The mixture A₅B₅C₂ in a two-dimensional trap, with Coulomb forces

Five bosons A of mass 6, five bosons B of mass 3 and two bosons C of mass 1 move in ℝ², each with p²/2m + ½mx² (ħ = ω = 1). A pair at distance r has V = 0.25/r for AA, V = 0.75/r for AB, V = 0.25/r for AC, V = 2.25/r for BB, V = 0.75/r for BC and V = 0.25/r for CC. E is the ground-state energy.

Bounds, including those on the pairs' levels, are rounded outwards (lower ones down, upper ones up). The gap and its percentage come from the printed numbers.

The total mass is 30 + 15 + 2 = 47. Post's identity makes H − 1 a sum of pair terms ½wp² + ½kr² + V, with k = mm′/47 and w = (m + m′)²/(47mm′). Bazley's projection certifies their levels.
pair | number | k | w | √(wk) | first order | level ≥
AA | 10 | 36/47 | 4/47 | 0.2553 | 0.2553 + 0.7675 | 0.7579
AB | 25 | 18/47 | 9/94 | 0.1915 | 0.1915 + 1.8800 | 1.0630
AC | 10 | 6/47 | 49/282 | 0.1489 | 0.1489 + 0.4102 | 0.4237
BB | 10 | 9/47 | 4/47 | 0.1277 | 0.1277 + 4.8843 | 1.5946
BC | 10 | 3/47 | 16/141 | 0.08511 | 0.0851 + 1.1512 | 0.5678
CC | 1 | 1/47 | 4/47 | 0.04255 | 0.0426 + 0.3133 | 0.2012
So E ≥ 1 + 10 × 0.7579 + 25 × 1.0630 + 10 × 0.4237 + 10 × 1.5946 + 10 × 0.5678 + 0.2012 = 61.2162.

The internal kinetic energy of A₅, B₅ and C₂ can be reshared, since any normalized mix of pᵢ − P/N, pⱼ − P′/N′ and two species' relative momentum is conjugate to r, with P and P′ their total momenta. A share s from N bosons of total mass M gives like pairs w = 4s/M, and n unlike pairs √w = Σ√(s(N − 1)²/Mn) + √((M + M′)²/47MM′n). A gives 0.615 (was 30/47) to AA, 0.345 (was 15/47) to AB and 0.04 (was 2/47) to AC; B gives 0.63 (was 30/47) to AB, 0.327 (was 15/47) to BB and 0.043 (was 2/47) to BC; C gives 0.606 (was 30/47) to AC, 0.349 (was 15/47) to BC and 0.045 (was 2/47) to CC (1.7 s to optimize).
pair | w, rounded down | √(wk) | first order | level ≥
AA | 0.615 × 2/15 ≥ 0.082000 | 0.2506 | 0.2506 + 0.7747 | 0.7542
AB | [√(0.345 × 8/375) + √(0.63 × 16/375) + √(9/2350)]² ≥ 0.097111 | 0.1929 | 0.1929 + 1.8733 | 1.0641
AC | [√(0.04 × 4/75) + √(0.606 × 1/20) + √(128/3525)]² ≥ 0.16876 | 0.1468 | 0.1468 + 0.4132 | 0.4220
BB | 0.327 × 4/15 ≥ 0.087200 | 0.1292 | 0.1292 + 4.8547 | 1.5959
BC | [√(0.043 × 8/75) + √(0.349 × 1/20) + √(289/14100)]² ≥ 0.11764 | 0.08665 | 0.0867 + 1.1409 | 0.5691
CC | 0.045 × 2 ≥ 0.090000 | 0.04376 | 0.0438 + 0.3090 | 0.2022
Now E ≥ 1 + 10 × 0.7542 + 25 × 1.0641 + 10 × 0.4220 + 10 × 1.5959 + 10 × 0.5691 + 0.2022 = 61.2167.

From above take exp(−½Σar²), with a = 0.29 for AA, 0.2 for AB, 0.091 for AC, −0.12 for BB, −0.025 for BC and −0.0004 for CC. A pair has ⟨r²⟩ = R and ⟨1/r⟩ = √(π/R), where R is its resistance in a network of conductances a. Modes within A have stiffness 5 × 0.29 + 5 × 0.2 + 2 × 0.091 = 2.632, within B have stiffness 5 × 0.2 − 5 × 0.12 − 2 × 0.025 = 0.35 and within C have stiffness 5 × 0.091 − 5 × 0.025 − 2 × 0.0004 = 0.3292. Energies are rounded up.
pair | R | (1/2)a(1/m + 1/m′) | (1/2)kR | ⟨V⟩ | all such pairs
AA | 2/2.632 ≈ 0.7599 | 0.0484 | 0.2911 | 0.5084 | 8.4790
AB | (4/5)/2.632 + (4/5)/0.35 + 1/4.655 ≈ 2.8045 | 0.0500 | 0.5371 | 0.7938 | 34.5225
AC | (4/5)/2.632 + (1/2)/0.3292 + 1/0.6468 ≈ 3.369 | 0.0531 | 0.2151 | 0.2415 | 5.0970
BB | 2/0.35 ≈ 5.7143 | −0.0400 | 0.5472 | 1.6684 | 21.7560
BC | (4/5)/0.35 + (1/2)/0.3292 + 1/0.5199 ≈ 5.728 | −0.0166 | 0.1829 | 0.5555 | 7.2180
CC | 2/0.3292 ≈ 6.075 | −0.0004 | 0.0647 | 0.1798 | 0.2441
With the centre of mass, E ≤ 78.3166.

So 61.2167 ≤ E ≤ 78.3166. The gap 17.0999 is 34% of the trial state's Σ|⟨V⟩| = 49.8, and resharing gained little. Gaussians of the unrounded widths overshoot the reshared levels by totals of 0.9926 for AA, 7.1028 for AB, 0.5965 for AC, 6.2733 for BB, 1.7957 for BC and 0.0497 for CC, leaving 0.2893 for the trial state's extra kinetic energy and rounding.

Scaling every V gives:
V for AB | A's share to AB | Post | reshared | upper
0.15/r | 0.294 | 27.407 | 27.412 | 30.748
3/r | 0.325 | 138.678 | 138.679 | 191.820